Handy–Bessis bounds for the potential 4/r + r² (two dimensions, ℓ = 3)

A particle in two dimensions has H = ½p² + V(r), with V = 4/r + r² and ħ = m = 1. Its angular momentum is ℓ = 3. Bound the lowest level of this sector, E₀.

Bounds, including derived ones, are rounded outwards (lower ones down, upper ones up). Widths and widening factors come from the printed numbers, and keep two significant digits.

The reduced radial function u obeys −0.5u″ + Uu = Eu, with U = 4.375r⁻² + 4r⁻¹ + r², and vanishes at the origin like r^(7/2). The lowest state has no node, so μₜ = ∫rᵗ Gu dr, with G = r^(7/2), are the moments of a positive measure. For a test function Gh, (H − E)Gh = GR with
  R = −0.5h″ − 3.5r⁻¹h′ + (r² + 4r⁻¹ − E)h.
At E = E₀, ∫GRu dr = 0. Taking h = rᵗ gives
  μₜ₊₂ − Eμₜ + 4μₜ₋₁ − 0.5t(t + 6)μₜ₋₂ = 0
With μ₀ = 1, in terms of E, μ₁ and μ₋₁,
  μ₂ = E − 4μ₋₁
  μ₃ = −4 + Eμ₁ + 3.5μ₋₁
  μ₄ = 8 + E² − 4μ₁ − 4Eμ₋₁
  μ₅ = −8E + 13.5μ₁ + E²μ₁ + 16μ₋₁ + 3.5Eμ₋₁

Their Hankel matrix must be positive, also when weighted by r⁻¹. For instance,
  μ₂ − μ₁² = E − 4μ₋₁ − μ₁² ≥ 0
  μ₁μ₃ − μ₂² = −E² − 4μ₁ + 8Eμ₋₁ + Eμ₁² + 3.5μ₁μ₋₁ − 16μ₋₁² ≥ 0
Where that fails, some h has R > 0, which the integral above forbids at E₀. At E = 7.2,
  h = r² − 6r + 9.35
  h′ = 2r − 6
  h″ = 2
  R = r⁴ − 6r³ + 2.15r² + 47.2r − 99.32 + 58.4r⁻¹
R is positive for r > 0, with minimum 0.045 at r ≈ 1.45. As h > 0 too, the local energy E + R/h exceeds E, and E₀ > 7.2 (Barta).
At E = 8.26,
  h = r⁶ − 18r⁵ + 130.5r⁴ − 479r³ + 904r² − 749.7r + 120.25
  h′ = 6r⁵ − 90r⁴ + 522r³ − 1437r² + 1808r − 749.7
  h″ = 30r⁴ − 360r³ + 1566r² − 2874r + 1808
  R = r⁸ − 18r⁷ + 122.24r⁶ − 326.32r⁵ − 281.93r⁴ + 4223.84r³ − 11872.79r² + 16275.022r − 11224.065 + 3104.95r⁻¹
R is positive for r > 0, with minimum 0.086 at r ≈ 2.10. Here h changes sign at r ≈ 0.206 and 3.13. Kept only where h < 0, so that hR < 0, the test function is a trial state of energy below E, so E₀ < 8.26.
The table has the best bounds found as more moments are used, each with an exactly checked h. Diagonalization guides the search for E. The interval's width is relative to the first excitation energy in this sector, E₁ − E₀ ≈ 2.71.

moments up to | matrix size | E₀ | width | seconds
r² | 2 | ≥ 4.7 | — | 0.02
r⁴ | 3 | ≥ 7.2 | — | 0.02
r⁶ | 4 | [7.83, 10.8] | 1.1 | 0.03
r⁸ | 5 | [7.89, 8.23] | 0.13 | 0.03
r¹⁰ | 6 | [8.090, 8.21] | 0.044 | 0.03
r¹² | 7 | [8.127, 8.151] | 0.0089 | 0.04
r¹⁴ | 8 | [8.1300, 8.1350] | 0.0018 | 0.05
r¹⁶ | 9 | [8.13369, 8.1349] | 4.5×10⁻⁴ | 0.06
r²⁰ | 11 | [8.134091, 8.134129] | 1.4×10⁻⁵ | 0.09
r²⁴ | 13 | [8.1341221, 8.1341235] | 5.2×10⁻⁷ | 0.1
r²⁸ | 15 | [8.13412273, 8.13412279] | 2.2×10⁻⁸ | 0.2

With moments up to r¹⁰: leaving out the matrix weighted by r⁻¹ widens the interval to [2.6, 17.3], by a factor of 120. Any positive factor may multiply both the measure and the test function, which changes the recursion. With moments up to r¹⁰, and factors scaled to the diagonalized state's size:

factor | E₀ | width
exp(−r) | [8.109, 8.152] | 0.016
exp(−2r) | [8.125, 8.149] | 0.0089
exp(−6r) | [8.098, 8.162] | 0.024
exp(−0.2r²) | [8.1306, 8.143] | 0.0046
exp(−0.6r²) | [8.1341209, 8.134136] | 5.6×10⁻⁶
exp(−1.5r²) | ≤ 8.24 | —

With the factor exp(−0.6r²),
  R = −0.5h″ + (1.2r − 3.5r⁻¹)h′ + (0.28r² + 4.8 + 4r⁻¹ − E)h
  0.28μₜ₊₂ + [1.2(t + 4) − E]μₜ + 4μₜ₋₁ − 0.5t(t + 6)μₜ₋₂ = 0
At E = 8.133,
  h = r⁴ − 7.8r³ + 10r² + 26.2r + 27.94
  h′ = 4r³ − 23.4r² + 20r + 26.2
  h″ = 12r² − 46.8r + 20
  R = 0.28r⁶ − 2.184r⁵ + 4.267r⁴ + 9.2534r³ − 52.7068r² + 89.4154r − 68.32402 + 20.06r⁻¹
R is positive for r > 0, with minimum 0.0087 at r ≈ 1.70. Also h > 0, so E₀ > 8.133.
At E = 8.156,
  h = r² − 4.36r − 1
  h′ = 2r − 4.36
  h″ = 2
  R = 0.28r⁴ − 1.2208r³ − 1.236r² + 13.40016r − 22.084 + 11.26r⁻¹
R is positive for r > 0, with minimum 0.021 at r ≈ 1.36. Here h changes sign at r ≈ 4.58, so E₀ < 8.156.

moments up to | E₀ with this factor | width | seconds
r² | ≥ 7.91 | — | 0.01
r⁴ | [7.95, 8.150] | 0.074 | 0.02
r⁶ | [8.13367, 8.147] | 0.0049 | 0.03
r⁸ | [8.13369, 8.134150] | 1.7×10⁻⁴ | 0.03
r¹⁰ | [8.1341209, 8.134136] | 5.6×10⁻⁶ | 0.04
r¹² | [8.13412244, 8.13412282] | 1.4×10⁻⁷ | 0.04

Together, these bounds put E₀ in [8.13412273, 8.13412279]. E₀ is concave in the coefficient of r² in V, with slope ⟨r²⟩. The same method gives E₀ ≥ 7.9575424 at 0.95 and E₀ ≥ 8.3059409 at 1.05. The chords to E₀ ≤ 8.13412279 at 1 put ⟨r²⟩ in [3.436, 3.532], and diagonalization gives 3.483.

Let E* be the lowest level for ℓ = 4. With test functions r^(9/2) exp(−0.6r²) h,
  R = −0.5h″ + (1.2r − 4.5r⁻¹)h′ + (0.28r² + 6 + 4r⁻¹ − E)h
  0.28μₜ₊₂ + [1.2(t + 5) − E]μₜ + 4μₜ₋₁ − 0.5t(t + 8)μₜ₋₂ = 0
  μ₂ = (−150 + 25E − 100μ₋₁)/7
  μ₃ = (−200 − 360μ₁ + 50Eμ₁ + 225μ₋₁)/14
  μ₄ = (33250 − 9000E + 625E² − 700μ₁ + 21000μ₋₁ − 2500Eμ₋₁)/49
At E = 9.278,
  h = r⁴ − 6.95r³ + 4r² + 34.1r + 40.6
  h′ = 4r³ − 20.85r² + 8r + 34.1
  h″ = 12r² − 41.7r + 8
  R = 0.28r⁶ − 1.946r⁵ + 2.642r⁴ + 11.3101r³ − 43.944r² + 59.8152r − 36.6868 + 8.95r⁻¹
R is positive for r > 0, with minimum 0.017 at r ≈ 2.58. Also h > 0, so E* > 9.278.
At E = 9.3,
  h = r² − 3.9r − 2
  h′ = 2r − 3.9
  h″ = 2
  R = 0.28r⁴ − 1.092r³ − 1.46r² + 12.19r − 19 + 9.55r⁻¹
R is positive for r > 0, with minimum 0.015 at r ≈ 2.32. Here h changes sign at r ≈ 4.36, so E* < 9.3.
Moments up to r¹² put E* in [9.27947306, 9.27947332], and E* − E₀ in [1.14535027, 1.14535059].